The monomer–dimer gas on the hyperhoneycomb lattice

The infinite hyperhoneycomb lattice has sites A, B, C and D in each cell (r₁,r₂,r₃). The bonds are A–B, A–B(0,−1,0), A–D(0,0,−1), B–C, C–D, C–D(−1,0,0) and their translates, where a bare letter means cell 0. Dimers cover bonds, no two sharing a site, with activity z = 1. Bound the pressure p = lim (ln Z)/N per site.

Bounds are rounded outwards (lower ones down, upper ones up). Gaps and percentages come from the printed numbers.

By Heilmann–Lieb the matching polynomial's roots are real, with squares x ≤ 4(3 − 1) = 8. So p is the mean of g(x) = ½ ln(1 + x), whose derivatives alternate in sign. By Godsil, ⟨xᵏ⟩ counts closed walks of length 2k on the tree of self-avoiding paths.

From any site, the paths of 1, 2, … steps number 3, 6, 12, 24, 48, and the closed walks of 2, 4, … steps 3, 3² + 3×2 = 15, 3³ + 2×3×6 + 3×2² + 12 = 87, then 543 and 3543.
With four rings of 10 bonds per cell, the mean first departs from that on the tree of all non-reversing paths at k = 10: 57959535 − 20×4/4 = 57959515.

For k = 0, 1, …, the moments mₖ = ⟨xᵏ⟩ begin 1, 3, 15, 87, 543, 3543, 23823, 163719. The means of (8 − x)xᵏ begin 5, 9, 33, 153, 801, 4521.

A Gauss, Radau or Lobatto rule replaces the spectrum by a few weighted nodes with the same moments up to order K, fixing none, one or both ends of x's range as nodes. The others are the roots of a polynomial that is orthogonal under the weight which vanishes at those ends. The rule integrates a Hermite interpolant of g, whose remainder has one sign, so rules with a node at 0 give lower bounds and the others upper bounds.
K = 1: Lobatto gives (5/8) g(0) + (3/8) g(8), so p ≥ 0.411.
   Gauss gives g(3), so p ≤ 0.694.
K = 2: Radau gives (2/5) g(0) + (3/5) g(5), so p ≥ 0.537.
   Radau gives (25/31) g(9/5) + (6/31) g(8) ≈ 0.415 + 0.213, so p ≤ 0.628.
K = 3: Lobatto gives (7/22) g(0) + (81/143) g(11/3) + (3/26) g(8) ≈ 0 + 0.436 + 0.127, so p ≥ 0.563.
   Gauss, from the roots of x² − 7x + 6, gives (3/5) g(1) + (2/5) g(6) ≈ 0.2079 + 0.3892, so p ≤ 0.598.
K = 4: Radau, from the roots of x² − 9x + 16, gives (1/4) g(0) + 0.4660 g((9 − √17)/2) + 0.2840 g((9 + √17)/2) ≈ 0 + 0.288 + 0.287, so p ≥ 0.575.
   Radau, from the roots of 7x² − 39x + 24, gives 0.5050 g((39 − √849)/14) + 0.4200 g((39 + √849)/14) + (3/40) g(8) ≈ 0.135 + 0.372 + 0.082, so p ≤ 0.589.
K = 5: Lobatto, from the roots of 2x² − 15x + 21, gives (3/14) g(0) + 0.41104 g((15 − √57)/4) + 0.32295 g((15 + √57)/4) + (3/58) g(8) ≈ 0 + 0.21615 + 0.30563 + 0.05682, so p ≥ 0.5786.
   Gauss, from the roots of x³ − 11x² + 30x − 12, gives 0.41684 g(0.48118) + 0.3727 g(3.609) + 0.21048 g(6.9095) ≈ 0.08188 + 0.28474 + 0.21764, so p ≤ 0.5843.
K = 6: Radau, from the roots of x³ − 13x² + 48x − 44, gives (2/11) g(0) + 0.3526 g(1.374) + 0.3047 g(4.485) + 0.1609 g(7.141) ≈ 0 + 0.1524 + 0.2593 + 0.1687, so p ≥ 0.5804.
   Radau, from the roots of 9x³ − 85x² + 192x − 60, gives 0.36620 g(0.37106) + 0.341648 g(2.91959) + 0.25488 g(6.1538) + (6/161) g(8) ≈ 0.05778 + 0.23334 + 0.25076 + 0.04094, so p ≤ 0.5829.

Gaps are relative to the last row's midpoint, p ≈ 0.582, and some odd K are skipped.
K | p ≥ | p ≤ | gap/p
6 | 0.5804 | 0.5829 | 0.43%
7 | 0.5810 | 0.5821 | 0.19%
8 | 0.58134 | 0.58182 | 0.082%
10 | 0.581529 | 0.581626 | 0.017%
12 | 0.581566 | 0.581587 | 0.0036%
14 | 0.5815742 | 0.5815787 | 0.00077%
16 | 0.58157593 | 0.58157690 | 0.00017%
These rules and 16 exact moments took 0.4 s. The Mayer series begins 3/2 − 15/4 + 29/2 − 543/8 ≈ −55.63, with growing terms. At K = 8, knowing only x ≤ 16 gives p ≤ 0.58198, and having no ceiling p ≤ 0.58209, which multiply the gap by 1.3 and 1.6.

The covered share of the sites is ρ = ⟨zx/(1 + zx)⟩. Its derivatives in x alternate too, and the rules without the top node are Padé approximants. These are the first few.
ρ ≤ 3z/(1 + 3z) = 0.7500
ρ ≥ 3z/(1 + 5z) = 0.5000
ρ ≤ (3z + 6z²)/(1 + 7z + 6z²) ≤ 0.6429
ρ ≥ (3z + 12z²)/(1 + 9z + 16z²) ≥ 0.5769
ρ ≤ (3z + 18z² + 12z³)/(1 + 11z + 30z² + 12z³) ≤ 0.6112
K = 16 gives 0.600001 ≤ ρ ≤ 0.600013. The Bethe approximation, which ignores rings, gives p ≈ 0.58157540, and that lies 9.1×10⁻⁵% of p below the lower bound. As z → ∞, the upper rule for ½⟨ln x⟩ puts the entropy of close-packed dimers at most 0.1979 per site, where the Brègman–Kahn–Lovász bound ln(3!)/6 is 0.2987.